Testing whether energies add for a cosh-type well on the line

(a) A particle on the line has H = −d²/dx² + V with V = (1/4) cosh⁴x + cosh²x − 8 sech⁶x (ħ²/2m = 1). E₀ is its lowest energy. The ground state has no node, so work among even states. Put y = sech²x ∈ (0, 1], so that y′ = −2y tanh x, tanh²x = 1 − y and V = 1/(4y²) + 1/y − 8y³. Let e₁ and e₂ be the corresponding energies with V replaced by V₁ = 1/y and by V₂ = 1/(4y²) − 8y³. Prove or refute the claim E₀ ≥ e₁ + e₂.
(b) As in (a), with V = (1/2) cosh⁴x + cosh²x − 8 sech⁶x (which becomes 1/(2y²) + 1/y − 8y³) and V₂ = 1/(2y²) − 8y³.
(c) As in (a), with V = cosh⁴x + cosh²x − 8 sech⁶x (which becomes 1/y² + 1/y − 8y³) and V₂ = 1/y² − 8y³.

Bounds are rounded outwards (lower ones down, upper ones up). Percentages and bounds on e₁ + e₂ come from the rounded numbers as printed.

(a) Adding the two Hamiltonians counts the kinetic energy twice, so the claim is not automatic. For real W(x), integrating ‖ψ′ + Wψ‖² by parts gives H = A†A + U, with A = d/dx + W and U = V + W′ − W². As A†A ≥ 0, H ≥ inf U, and a number lies under U if the difference can be written with no negative term.

For V₁. With W = a tanh x, U = 1/y − a² + (a² + a)y, and inf U is largest near a = 1.06. For W = tanh x,
  W′ = y and W² = 1 − y
  U = 1/y − 1 + 2y
  y(U − 73/40) = 1 − 113y/40 + 2y² = 2(y − 113/160)² + 31/12800 ≥ 0
so e₁ ≥ 73/40 > 1.82.

For V₂. With W = (a/y + b + ky) tanh x, U = (1/4 − a²)/y² + (a² − 2ab + 2a)/y + 2ab − 2ak − b² − a + (2ak + b² − 2bk + b − 2k)y + (2bk − k² + 3k)y² + (k² − 8)y³, and inf U is largest near a = 0.500, b = 1.13 and k = 2.25. For W = (1/(2y) + 9/8 + 9y/4) tanh x,
  W′ = 1/y − 1/2 − 27y/8 + 27y²/4 and W² = 1/(4y²) + 7/(8y) + 153/64 + 99y/64 − 81y³/16
  U = 1/(8y) − 185/64 − 315y/64 + 27y²/4 − 47y³/16
  y(U + 31/8) = 1/8 + 63y/64 − 315y²/64 + 27y³/4 − 47y⁴/16 = (1 − y)[(y − 2/3)²(5/48 + 47y/16) + (17/216 − 11y/192)] ≥ 0
so e₂ ≥ −31/8 > −3.88.

For V. The state ψ = (sech x)^a has ⟨yⁿ⁺¹⟩/⟨yⁿ⟩ = 2(a + n)/(2a + 2n + 1), and kinetic energy a²/(2a + 1). So ⟨H⟩ = a²/(2a + 1) + (2a − 1)(2a − 3)/(16(a − 1)(a − 2)) + (2a − 1)/(2(a − 1)) − 64a(a + 1)(a + 2)/((2a + 1)(2a + 3)(2a + 5)), which has a minimum near a = 3.85, and a = 4 gives E₀ ≤ 16/9 + 35/96 + 7/6 − 2560/429 < −2.65.

So E₀ ≤ −2.65 < −2.06 ≤ e₁ + e₂, and the claim is false. Numerically (uncertified) e₁ ≈ 2.211, e₂ ≈ −3.852 and E₀ ≈ −2.666, so the sum is off by 25% of the zero-point energy (4.08).

(b) For V₁. With W = a tanh x, U = 1/y − a² + (a² + a)y, and inf U is largest near a = 1.06. For W = tanh x,
  W′ = y and W² = 1 − y
  U = 1/y − 1 + 2y
  y(U − 73/40) = 1 − 113y/40 + 2y² = 2(y − 113/160)² + 31/12800 ≥ 0
so e₁ ≥ 73/40 > 1.82.

For V₂. With W = (a + by²) tanh x, U = 1/(2y²) − a² + (a² + a)y − (2ab + 4b)y² + (2ab + 5b − 8)y³ − b²y⁴ + b²y⁵, and inf U is largest near a = 3.12 and b = 0.860. For W = (19/6 + 4y²/5) tanh x,
  W′ = 19y/6 − 16y²/5 + 4y³ and W² = 361/36 − 361y/36 + 76y²/15 − 76y³/15 + 16y⁴/25 − 16y⁵/25
  U = 1/(2y²) − 361/36 + 475y/36 − 124y²/15 + 16y³/15 − 16y⁴/25 + 16y⁵/25
  y²(U + 53/15) = 1/2 − 1169y²/180 + 475y³/36 − 124y⁴/15 + 16y⁵/15 − 16y⁶/25 + 16y⁷/25 = (1 − y)[(y − 2/3)²[y(1 − y)(256/75 + 112y/75 + 16y²/25) + 1084y/675 + 893/1620] + (y − 1/2)² + 73/14580 + 17y/4050] ≥ 0
so e₂ ≥ −53/15 > −3.54.

For V. The state ψ = (sech x)^a has ⟨yⁿ⁺¹⟩/⟨yⁿ⟩ = 2(a + n)/(2a + 2n + 1), and kinetic energy a²/(2a + 1). So ⟨H⟩ = a²/(2a + 1) + (2a − 1)(2a − 3)/(8(a − 1)(a − 2)) + (2a − 1)/(2(a − 1)) − 64a(a + 1)(a + 2)/((2a + 1)(2a + 3)(2a + 5)), which has a minimum near a = 4.08, and a = 4 gives E₀ ≤ 16/9 + 35/48 + 7/6 − 2560/429 < −2.29.

So E₀ ≤ −2.29 < −1.72 ≤ e₁ + e₂, and the claim is false. Numerically (uncertified) e₁ ≈ 2.211, e₂ ≈ −3.472 and E₀ ≈ −2.301, so the sum is off by 25% of the zero-point energy (4.20).

(c) For V₁. With W = a tanh x, U = 1/y − a² + (a² + a)y, and inf U is largest near a = 1.06. For W = tanh x,
  W′ = y and W² = 1 − y
  U = 1/y − 1 + 2y
  y(U − 73/40) = 1 − 113y/40 + 2y² = 2(y − 113/160)² + 31/12800 ≥ 0
so e₁ ≥ 73/40 > 1.82.

For V₂. With W = a tanh x, U = 1/y² − a² + (a² + a)y − 8y³, and inf U is largest near a = 3.99. For W = (63/16) tanh x,
  W′ = 63y/16 and W² = 3969/256 − 3969y/256
  U = 1/y² − 3969/256 + 4977y/256 − 8y³
  y²(U + 49/16) = 1 − 3185y²/256 + 4977y³/256 − 8y⁵ = (1 − y)[y(y − 1/2)²(16 + 8y) + (9/4)(y − 2/3)² + 79y²/256] ≥ 0
so e₂ ≥ −49/16 > −3.07.

For V. The state ψ = (sech x)^a has ⟨yⁿ⁺¹⟩/⟨yⁿ⟩ = 2(a + n)/(2a + 2n + 1), and kinetic energy a²/(2a + 1). So ⟨H⟩ = a²/(2a + 1) + (2a − 1)(2a − 3)/(4(a − 1)(a − 2)) + (2a − 1)/(2(a − 1)) − 64a(a + 1)(a + 2)/((2a + 1)(2a + 3)(2a + 5)), which has a minimum near a = 4.43, and a = 4 gives E₀ ≤ 16/9 + 35/24 + 7/6 − 2560/429 < −1.56.

So E₀ ≤ −1.56 < −1.25 ≤ e₁ + e₂, and the claim is false. Numerically (uncertified) e₁ ≈ 2.211, e₂ ≈ −2.751 and E₀ ≈ −1.600, so the sum is off by 24% of the zero-point energy (4.40).